Weighted clusters for the spin-1/2 Heisenberg model on a six-coordinated tetragonal net, J = (1, 0.5, 1)

Spins 1/2 sit on an infinite six-coordinated tetragonal net. Its 3D cell has eight sites (A1 to A8), and A2(0,1,1) is A2 shifted by (0,1,1) cells. Each cell's 24 bonds form three symmetry classes:
class 1, J₁ = 1: A1–A2, A1–A2(0,1,1), A3–A4, A3–A4(1,1,0), A5–A6, A5–A6(1,1,0), A7–A8, A7–A8(0,−1,−1) (making chains)
class 2, J₂ = 0.5: A1–A5, A1–A5(0,0,1), A2–A3, A2–A3(−1,−1,−1), A4–A8, A4–A8(1,0,0), A6–A7, A6–A7(0,1,0) (making chains)
class 3, J₃ = 1: A1–A3, A1–A6, A2–A4(0,0,−1), A2–A5(0,−1,0), A3–A8(1,0,0), A4–A7, A5–A7(1,1,0), A6–A8(0,0,−1) (making chains)
H = Σ J Sᵢ·Sⱼ counts each bond once, with ħ = 1. Bound the ground-state energy per site, e.

Bounds are rounded outwards (lower ones down, upper ones up), and a tiny safety margin can shift even round values. Unless stated otherwise, gaps and percentages come from the printed numbers.

Let c₁, c₂, c₃ be the means of ⟨S·S⟩ over each class. Then e = c₁ + 0.5 c₂ + c₃. Adding angular momenta shows 2c₁ + 2c₃ ≥ −3/2 on a four-arm star (A1, A2, A3, A6, A2(0,1,1)) and c₁ + c₂ + c₃ ≥ −3/4 on a triangle (A1, A2, A3). Multiplying by 0.25 and 0.5 and summing gives e ≥ −0.7500.

Any state bounds e from above. These repeat a unit along the given cell vectors, perhaps with commuting or disjoint gates on top, so that interval arithmetic can evaluate them on the infinite lattice.
optimized unit | repeated by | e ≤
eight unentangled spins | (1,0,0) (0,1,0) (0,0,1) | −0.375 + 10⁻⁶
eight spins with 24 commuting gates exp(−iθSᶻSᶻ), one a bond, in local axes | (1,0,0) (0,1,0) (0,0,1) | −0.5433
one 16-site cluster | (1,1,0) (1,0,1) (0,1,1) | −0.5003
one 16-site cluster joined by four 4-site gates | (1,1,2) (1,0,0) (0,1,0) | −0.5520

For Anderson's cluster bound, spread one cell's total couplings, 8 for c₁, 4 for c₂ and 8 for c₃, over the matching terms in a cluster, to make an operator W. Averaged over its symmetry copies, ⟨W⟩ = 8e in the ground state, so e ≥ λ/8 for its lowest eigenvalue λ. The weights can be tuned, and other terms added with weights that cancel over equivalent places, since neither changes that average. These are six of 50 clusters tried with tuned weights, each the best trade-off of bound and simplicity in its size range, except III, picked as a weaker contrast:
I, A1 with four of its six neighbours: A1, A3, A2, A6, A2(0,1,1)
II, A1 with its six neighbours and one further site: A1, A6, A5, A2(0,1,1), A5(0,0,1), A3, A2, A4(0,1,0)
III, a hexagon with two of its 18 neighbours: A1, A6, A7, A8, A3(−1,0,0), A2(0,1,1), A4(0,1,0), A5(−1,−1,0)
IV, a class-1 bond with its nine neighbours: A1, A2, A3, A6, A5, A4(0,0,−1), A3(−1,−1,−1), A5(0,−1,0), A1(0,−1,−1), A5(0,0,1), A2(0,1,1)
V, a class-1 bond with its nine neighbours and two further sites: A1, A2, A3, A6, A5, A4(0,0,−1), A3(−1,−1,−1), A5(0,−1,0), A1(0,−1,−1), A5(0,0,1), A2(0,1,1), A8(0,0,−1), A7(0,0,−1)
VI, a class-1 bond with its nine neighbours and three further sites: A1, A2, A3, A6, A5, A4(0,0,−1), A3(−1,−1,−1), A5(0,−1,0), A1(0,−1,−1), A5(0,0,1), A2(0,1,1), A8(0,0,−1), A7(0,1,0), A4(0,1,0)

The table has certified lower bounds on e, with the number of free weights in brackets. The gap is from a row's best bound to the best trial state's energy, relative to that energy's magnitude, 0.5520.
cluster | sites | bonds by class | equal weights | tuned weights | added pair terms | added four-site terms | gap | seconds
I | 5 | 2+1+2 | −0.8751 | −0.6735 (2) | none free | none free | 22% | <0.1
II | 8 | 3+3+4 | −0.7870 | −0.6412 (7) | −0.6408 (10) | −0.6406 (13) | 16% | 0.2
III | 8 | 4+2+4 | −0.8325 | −0.8206 (2) | −0.8204 (3) | none free | 49% | 0.2
IV | 11 | 5+5+5 | −0.8021 | −0.6346 (12) | −0.6306 (25) | not run | 14% | 1
V | 13 | 6+6+7 | −0.7634 | −0.6305 (16) | −0.6232 (40) | not run | 13% | 7
VI | 14 | 6+7+8 | −0.7798 | −0.6287 (18) | −0.6209 (50) | not run | 12% | 12
On VI, tuned weights close 66% of the gap from −0.7798 and added pair terms 3.4%. The 5 sites of I beat the 8 of III by 0.1469.

Number the sites of IV from 1 to 11. Each row's terms share its weight evenly.
for | terms | equal weight | mean in a ground state of that W | tuned weight
c₁ | 1–2 | 1.6 | −0.124 | 3.66
c₁ | 1–11 | 1.6 | −0.152 | 1.4
c₁ | 2–9 | 1.6 | −0.479 | 2.36
c₁ | 4–5 | 1.6 | −0.722 | 0.31
c₁ | 6–7 | 1.6 | −0.728 | 0.27
c₂ | 1–5 | 0.8 | 0.125 | 0.42
c₂ | 1–10 | 0.8 | 0.125 | 0.43
c₂ | 2–3 | 0.8 | 0.097 | 1.47
c₂ | 2–7 | 0.8 | 0.112 | 0.51
c₂ | 8–9 | 0.8 | 0.250 | 1.17
c₃ | 1–3 | 1.6 | −0.676 | 1.76
c₃ | 1–4 | 1.6 | −0.152 | 1.46
c₃ | 2–6 | 1.6 | −0.132 | 2.12
c₃ | 2–8 | 1.6 | −0.479 | 2.36
c₃ | 10–11 | 1.6 | −0.722 | 0.3
Equal weights let c₁ be −0.728 on 6–7 but −0.124 on the equivalent 1–2. Tuning gives these two terms the weights 0.27 and 3.7, and both means become −0.340 in a mixture of the tuned W's lowest states. For total Sᶻ = 1/2, 3/2, 5/2, 7/2, 9/2, W's lowest levels are −5.0782, −5.0757, −5.0448, −4.7735, −2.8938, and no other sector goes below the least of them. With these rounded weights, interval Cholesky factorization proves W ≥ −5.0783, so e ≥ −0.6348. The table's −0.6346 comes from a separate certificate, with the weights tuned to seven decimals.

That optimum still tells apart operators that the lattice makes equivalent. Added terms equalize the sets (a), (b) and (c) in turn, each the best of up to four tried, using four of the 13 further free weights.
set | added terms | mean just before its turn | weight
(a) | S·S on 3–8 | −0.183 | 0.101
(a) | S·S on 3–10 | −0.331 | −0.037
(a) | S·S on 4–6 | −0.231 | −0.064
(b) | S·S on 2–5 | −0.011 | 0.047
(b) | S·S on 7–9 | −0.213 | −0.047
(c) | S·S on 1–9 | 0.162 | −0.195
(c) | S·S on 2–11 | 0.185 | 0.195
The 15 earlier weights are now 3.706, 1.448, 2.341, 0.281, 0.224, 0.443, 0.338, 1.642, 0.375, 1.202, 1.811, 1.457, 2.082, 2.38, 0.27. With this rounding, W ≥ −5.0707, so e ≥ −0.6339, a gain of 0.0009. With unrounded weights, the three steps bring 20.7%, 40.8% and 38.5% of the gain. The table's −0.6306 comes from a separate certificate, with all 25 free weights tuned to seven decimals.

The best lower bound is the table's entry for VI with added pair terms, whose certificate isn't printed. So −0.6209 ≤ e ≤ −0.5520, which is 0.1770 to 0.2459 below the unentangled state's −0.375.
uncertified mean | optimum of cluster VI | best trial state | difference × coefficient in e
c₁ | −0.3323 | −0.3303 | 0.0020
c₂ | 0.0788 | 0.1645 | 0.0429
c₃ | −0.3279 | −0.3040 | 0.0239
The last column adds up to 0.0688, which differs from cluster VI's gap of 0.0689 owing to rounding.

Retuning cluster V, without added terms, at other values of J₂ gives these bounds, beside its uncertified means:
J₂ | e ≥ | c₁ | c₂ | c₃
−0.1 | −0.7466 | −0.37 | 0.22 | −0.36
0.1 | −0.7037 | −0.37 | 0.21 | −0.36
0.3 | −0.6638 | −0.37 | 0.19 | −0.35
0.7 | −0.6179 | −0.31 | 0.001 | −0.31
0.9 | −0.6269 | −0.27 | −0.10 | −0.27
1.3 | −0.7478 | −0.11 | −0.41 | −0.10
Used as a trial state at another J₂, the original ground state has energy e + (c₂)(J₂ − 0.5), which can't be below that row's bound. Since e ≤ −0.5520, J₂ = 0.9 gives c₂ ≥ (−0.6269 + 0.5520)/0.4 ≥ −0.188.